Boundary terms in a cluster bound for the periodic Anderson model on the honeycomb lattice at n = 2

Spin-½ electrons move on an infinite two-dimensional lattice with sites A and B in each cell. Each site i also has a second orbital, labelled i′. Each cell's bonds, with the far end's cell offset in brackets, are A–B, B–A(1,0), B–A(0,1). Each site has three bonds.

  H = −Σ_bonds t T_ij + Σ_sites [U₂ d_i′ + ε′ n_i′ − v T_ii′],

with T_ij = Σ_σ (c†_iσ c_jσ + h.c.), n_i = n_i↑ + n_i↓ and d_i = n_i↑ n_i↓. Here t = 1, U₂ = 4, ε′ = −1 and v = 1. There are n = 2 electrons per site, or 4 per cell, and e is the ground-state energy per site.

Take the cluster A00 B00 A01, with sites numbered 1 to 3 in that order. Sites are named by position, so B10 is site B of cell (1,0). Which equalities between the means of equivalent operators raise its lower bound on e most, starting from equal weights?

Bounds are rounded outwards (lower ones down, upper ones up). Gaps and percentages come from the printed numbers.

Averaging a ground state over the lattice's symmetries keeps its energy and gives equivalent terms equal means. All sites are equivalent. So if a cluster operator h has the same total coefficient, for each type of term, as one cell of H − μ Σ (n_i + n_i′), then 2e − 4μ = ⟨h⟩, which is at least the lowest level λ of h over all sectors of particle number and Sᶻ. Each bound has its own best μ, and a cluster's means refer to a mixture of the lowest states of h with the right density. The cluster has the bonds 12 23. Equal weights give
  h = −(2/3)(T_11′ + T_22′ + T_33′) − 1.5(T_12 + T_23) + (8/3)(d_1′ + d_2′ + d_3′) − (2/3)(n_1′ + n_2′ + n_3′) − μ[(2/3)(n_1 + n_1′ + n_2 + n_2′ + n_3 + n_3′)],
and e ≥ −3.6729 at μ ≈ 0.00. The largest sector has 400 states. Some of the means that should agree are (uncertified)
  d_1′ 0.051, d_2′ 0.024;
  n_1′ 0.896, n_2′ 0.969;
  T_11′ 1.141, T_22′ 0.577;
  n_1 1.110, n_2 1.020.

Upper bounds come from trial states. Uncorrelated sites, filled at random so as to minimize just the on-site terms, have energy about −2.3234. A Hartree–Fock state (local spins up to 0.41 per orbital, hardly any net spin) gives e ≤ −2.9583. Separate strips holding 13/15 of the bonds, in matrix-product states of bond dimension 120, give e ≤ −2.9120. A gap is the distance from a lower bound to −2.9583, relative to the energy −2.3234 + 2.9583 = 0.6349 gained over the uncorrelated sites.

If operators F and G are equivalent in the lattice, a multiple of F − G may be added to h, and the best one forces ⟨F⟩ = ⟨G⟩. Below, operators are averaged over the permutations generated by (1 3). We write S_i for the spin at i, X_ij = Σ_σ (c†_iσ c_jσ + h.c.) n_i,−σ, Y_ij = Σ_σ (c†_iσ c_jσ + h.c.)(n_i,−σ − n_j,−σ)² and S_ij = ½ c†_i σ c_j + h.c. (σ being the Pauli matrices). For the five types of operator whose means disagree most, among simple ones on up to three orbitals, imposing just the most violated relation gives
  n_2′ T_11′ − n_1′ T_22′, with mean 0.586: e ≥ −3.6009;
  T_11′ − T_22′, with mean 0.564: e ≥ −3.5681;
  Y_11′ − Y_22′, with mean 0.559: e ≥ −3.5244;
  n_2 T_11′ − n_1 T_22′, with mean 0.522: e ≥ −3.6251;
  X_11′ − X_22′, with mean 0.371: e ≥ −3.5936.
Each step below makes such trials and keeps the best, reoptimizing all coefficients. An arrow is a translation, and ~ another symmetry.
step | F | G | their sites | ⟨F⟩, ⟨G⟩ before | both after | lower bound | its rise as a share of the starting gap
1 | Y_11′ | Y_22′ | A00 ~ B00 | 0.912, 0.353 | 0.599 | −3.5244 | 21%
2 | n_1′ S_2·S_2′ | n_2′ S_1·S_1′ | A00 B00 ~ B00 A00 | −0.105, −0.219 | −0.123 | −3.5033 | 3.0%
3 | n_2′ T_12 | n_1′ T_12 | B00 A00 ~ A00 B00 | 1.244, 1.146 | 1.176 | −3.4950 | 1.2%
4 | X_2′1 | X_1′2 | B00 A00 ~ A00 B00 | 0.116, 0.056 | 0.099 | −3.4901 | 0.7%
5 | T_11′ | T_22′ | A00 ~ B00 | 0.847, 0.751 | 0.828 | −3.4820 | 1.1%
6 | T_1′2 | T_12′ | A00 B00 ~ A00 B00 | 0.021, −0.075 | −0.023 | −3.4724 | 1.3%
7 | n_1 | n_2 | A00 ~ B00 | 1.127, 1.024 | 1.075 | −3.4664 | 0.8%
8 | X_2′2 | X_1′1 | B00 ~ A00 | 0.339, 0.292 | 0.320 | −3.4610 | 0.8%
9 | S_1′·S_12′ | S_2′·S_1′2 | A00 B00 ~ B00 A00 | 0.240, 0.189 | 0.167 | −3.4596 | 0.2%

Steps 1, 2, 3, 4, 6, 8 and 9 bring in operators that h did not contain. Rounded to three decimals, the final certificate, at μ = 0.215, adds to h
  0.227(Y_11′ − Y_22′) + 0.451(n_1′ S_2·S_2′ − n_2′ S_1·S_1′) − 0.548(n_2′ T_12 − n_1′ T_12) + 1.02(X_2′1 − X_1′2) + 0.674(T_11′ − T_22′) + 0.743(T_1′2 − T_12′) + 0.275(n_1 − n_2) + 0.403(X_2′2 − X_1′1) + 0.108(S_1′·S_12′ − S_2′·S_1′2).
With 0, 1, 2, … electrons the lowest levels are about 0.00, −3.15, −6.36, −7.06, −7.737, −7.779, −7.779, −7.779, −7.40, −5.22, −3.03, −0.44, 2.28. The proved minimum gives e ≥ [−7.7795 + 0.215 × 4]/2 ≥ −3.4598. A separate certificate, not shown, has less rounded coefficients, and its own minimum over all particle numbers gives −3.4596.

Optimizing the weights of H's terms imposes 4 relations and gives −3.5165. Whole families (on any orbitals, primed or not), with P_ij = c†_i↑ c†_i↓ c_j↓ c_j↑ + h.c. and R_kij = c†_k↑ c†_k↓ (c_i↓ c_j↑ + c_j↓ c_i↑) + h.c., add to that:
family | more relations | lower bound | share of that gap closed
+ n_k S_i·S_j | 6 | −3.4875 | 5.2%
+ S_i·S_j | 2 | −3.4877 | 5.2%
+ X_ij | 6 | −3.4923 | 4.3%
+ P_ij | 2 | −3.4999 | 3.0%
+ n_i d_j | 6 | −3.5005 | 2.9%
+ n_i n_j | 2 | −3.5021 | 2.6%
+ n_k n_i n_j | 2 | −3.5029 | 2.4%
+ d_k T_ij | 6 | −3.5039 | 2.3%
+ Y_ij | 2 | −3.5058 | 1.9%
+ d_k S_i·S_j | 6 | −3.5060 | 1.9%
+ n_k T_ij | 6 | −3.5081 | 1.5%
+ d_i d_j | 2 | −3.5086 | 1.4%
+ d_i | 1 | −3.5102 | 1.1%
+ T_ij | 1 | −3.5111 | 1.0%
+ S_k·S_ij | 6 | −3.5114 | 0.9%
+ R_kij | 6 | −3.5125 | 0.7%
+ the families on up to two orbitals together | 24 | −3.4529 | 11%
+ the families on up to three orbitals together | 62 | −3.4493 | 12%
The first eight families' largest mismatches at the optimized weights are n_1 S_2·S_2′ −0.133 against n_2 S_1·S_1′ −0.278; S_2·S_2′ −0.125 against S_1·S_1′ −0.255; X_2′1 0.128 against X_1′2 0.014; P_1′2 −0.0002 against P_12′ −0.022; n_1 d_2 0.190 against n_2 d_1 0.129; n_1′ n_2 0.995 against n_1 n_2′ 0.971; n_1 n_1′ n_2 0.798 against n_1 n_2 n_2′ 0.747; d_2 T_11′ 0.230 against d_1 T_22′ 0.159.
The last row took 4 s from a warm start, and the nine chosen relations reach 95% of its gain over their starting point.

The gap 0.4910 of the best bound splits among the terms of H by the difference of their uncertified means:
term | coefficient per site | mean in the bound | in the best trial state | part of the gap
d_i′ | 4 | 0.0335 | 0.0448 | 0.045
n_i′ | −1 | 0.9490 | 0.9291 | 0.020
T_ii′ | −1 | 0.7853 | 0.8629 | −0.078
T_ij | −1.5 | 1.2327 | 0.8969 | 0.504

Result: −3.4493 ≤ e ≤ −2.9583, a gap of 77%. The lower bound comes from adding the families on up to three orbitals together, by a separate certificate that is not shown.